A quantum dot of ten unit cubes in three layers

Layer 1:
· · ·
A B ·
· · ·

Layer 2:
· C D
· E F
G H I

Layer 3:
· · ·
· J ·
· · ·

Layers are stacked along z, with x to the right and y up the page. Bound the lowest eigenvalue λ of the continuum −∇² in the union of A to J, with ψ = 0 on its surface. Then bound the probabilities of some well-occupied cubes.

Bounds, including those on probabilities, are rounded outwards (lower ones down, upper ones up). Gaps and the probabilities' ranges come from the printed bounds.

Enlarging the dot lowers λ, so the enclosing 3×3×3 box gives λ ≥ π²(1/9 + 1/9 + 1/9) ≥ 3.289. The ball of the same volume 10, with a radius just under 1.3366, lies lower too (Faber–Krahn), so λ ≥ π²/1.3366² ≥ 5.524. Along a wall-to-wall chord of length ℓ, the kinetic energy is at least π²/ℓ² per unit probability. Summed over the axis-parallel chords through a point, 1/ℓ² is 1/9 + 1/9 + 1/4 = 17/36 in E; 1/9 + 1/9 + 1 = 11/9 in H and I; 1/9 + 1/4 + 1 = 49/36 in B, C, D and F; 1/9 + 1 + 1 = 19/9 in G and J; 1/4 + 1 + 1 = 9/4 in A. So λ ≥ 17π²/36 ≥ 4.660.

A plane section, which costs at least its own lowest level (certified separately), can replace two of the chords. Each cube then pays for its section and for the chord normal to it.

normal | sections and their lower bounds | a cheapest cube | λ ≥
x | BCEHJ 6.55; DFI 10.96; A, G 19.73 | H: 6.55 + π²/9 | 7.64
y | ABEFJ 7.68; GHI 10.96; CD 12.33 | E: 7.68 + π²/9 | 8.77
z | CDEFGHI 3.47; AB 12.33; J 19.73 | E: 3.47 + π²/9 | 4.56

The inscribed 2×3×1 box CDEFHI gives λ ≤ 49π²/36 ≤ 13.44. A better trial state mixes the normalized ground states of two boxes, each extended by zero: u₁ on CDEFHI (2×3×1, level 13.44) and u₂ on BEJ (1×1×3, level 20.84). Where they overlap, (∫uᵢuⱼ, ∫∇uᵢ·∇uⱼ) is (0.307, 1.44) for u₁u₂. These are rounded to the safe side, and ψ = 10u₁ + 3u₂ has ∫ψ² ≥ 127.42 and ∫|∇ψ|² ≤ 1617.96, so λ ≤ 12.70.

Hersch's method gives each shared face its own number p, and adds p∫ψ² over that face to the energy on one side and −p∫ψ² on the other, which changes nothing in total. Each cube then separates into intervals with these Robin coefficients at their ends (∞ at walls), and λ is at least the lowest cube's level. The table gives each interval's two coefficients and its ground state, with rounded constants and coordinates measured within the cube, and adds up the exact levels, each rounded down.

cube | x ends: ground state | y | z | level ≥
A | (∞, −3): sinh(2.98x) | (∞, ∞): sin(πy) | (∞, ∞): sin(πz) | −8.91 + 9.86 + 9.86 = 10.81
B | (3, ∞): sin(2.46(1−x)) | (∞, ∞): sin(πy) | (∞, −2.3): sinh(2.25z) | 6.03 + 9.86 − 5.06 = 10.83
C | (∞, 0.6): sin(1.88x) | (−1.8, ∞): sinh(1.68(1−y)) | (∞, ∞): sin(πz) | 3.53 − 2.82 + 9.86 = 10.57
D | (−0.6, ∞): sin(1.05(1−x)) | (−1.1, ∞): sinh(0.553(1−y)) | (∞, ∞): sin(πz) | 1.10 − 0.31 + 9.86 = 10.65
E | (∞, 1.3): sin(2.12x) | (1.4, 1.8): cos(1.58y − 0.73) | (2.3, 3): sin(1.89(1−z) + 0.56) | 4.49 + 2.48 + 3.57 = 10.54
F | (−1.3, ∞): sinh(0.978(1−x)) | (1.1, 1.1): cos(1.36y − 0.68) | (∞, ∞): sin(πz) | −0.96 + 1.84 + 9.86 = 10.74
G | (∞, −3): sinh(2.98x) | (∞, ∞): sin(πy) | (∞, ∞): sin(πz) | −8.91 + 9.86 + 9.86 = 10.81
H | (3, 0.6): sin(1.49x + 0.46) | (∞, −1.4): sinh(1.14y) | (∞, ∞): sin(πz) | 2.22 − 1.31 + 9.86 = 10.77
I | (−0.6, ∞): sin(1.05(1−x)) | (∞, −1.1): sinh(0.553y) | (∞, ∞): sin(πz) | 1.10 − 0.31 + 9.86 = 10.65
J | (∞, ∞): sin(πx) | (∞, ∞): sin(πy) | (−3, ∞): sinh(2.98(1−z)) | 9.86 + 9.86 − 8.91 = 10.81

Hence λ ≥ 10.54, set by E, which beats the planes' 8.77. Subdividing tightens this. Each row below uses the optimal p on its grid for the lower bound, and Rayleigh–Ritz with piecewise triquadratic functions for the upper one. Graded parts grow as 1:3:5 from both ends.

parts per side | numbers p | functions | lower | upper | gap/upper | time
1 | 11 | 23 | 10.65 | 11.99 | 11% | 10 ms
2 equal | 164 | 375 | 10.82 | 11.80 | 8.3% | 40 ms
4 equal | 1616 | 3983 | 11.19 | 11.68 | 4.2% | 0.3 s
4 graded | 1616 | 3983 | 11.33 | 11.64 | 2.7% | 0.3 s
6 graded | 5796 | 14663 | 11.46 | 11.62 | 1.4% | 2.3 s

Add a potential ±v where the ground state has probability P. As a trial state it gives λ(±v) ≤ λ ± vP, so with λ ≤ 11.62, Hersch's lower bounds on λ(+v) and λ(−v) confine P.

place | v | λ(+v) ≥ | λ(−v) ≥ | proved range of P | best trial state
E | 5 | 13.36 | 8.44 | 34.8% to 63.6% | 49.0%
F | 5 | 12.04 | 10.03 | 8.4% to 31.8% | 19.4%
H | 5 | 11.65 | 10.55 | 0.6% to 21.4% | 9.3%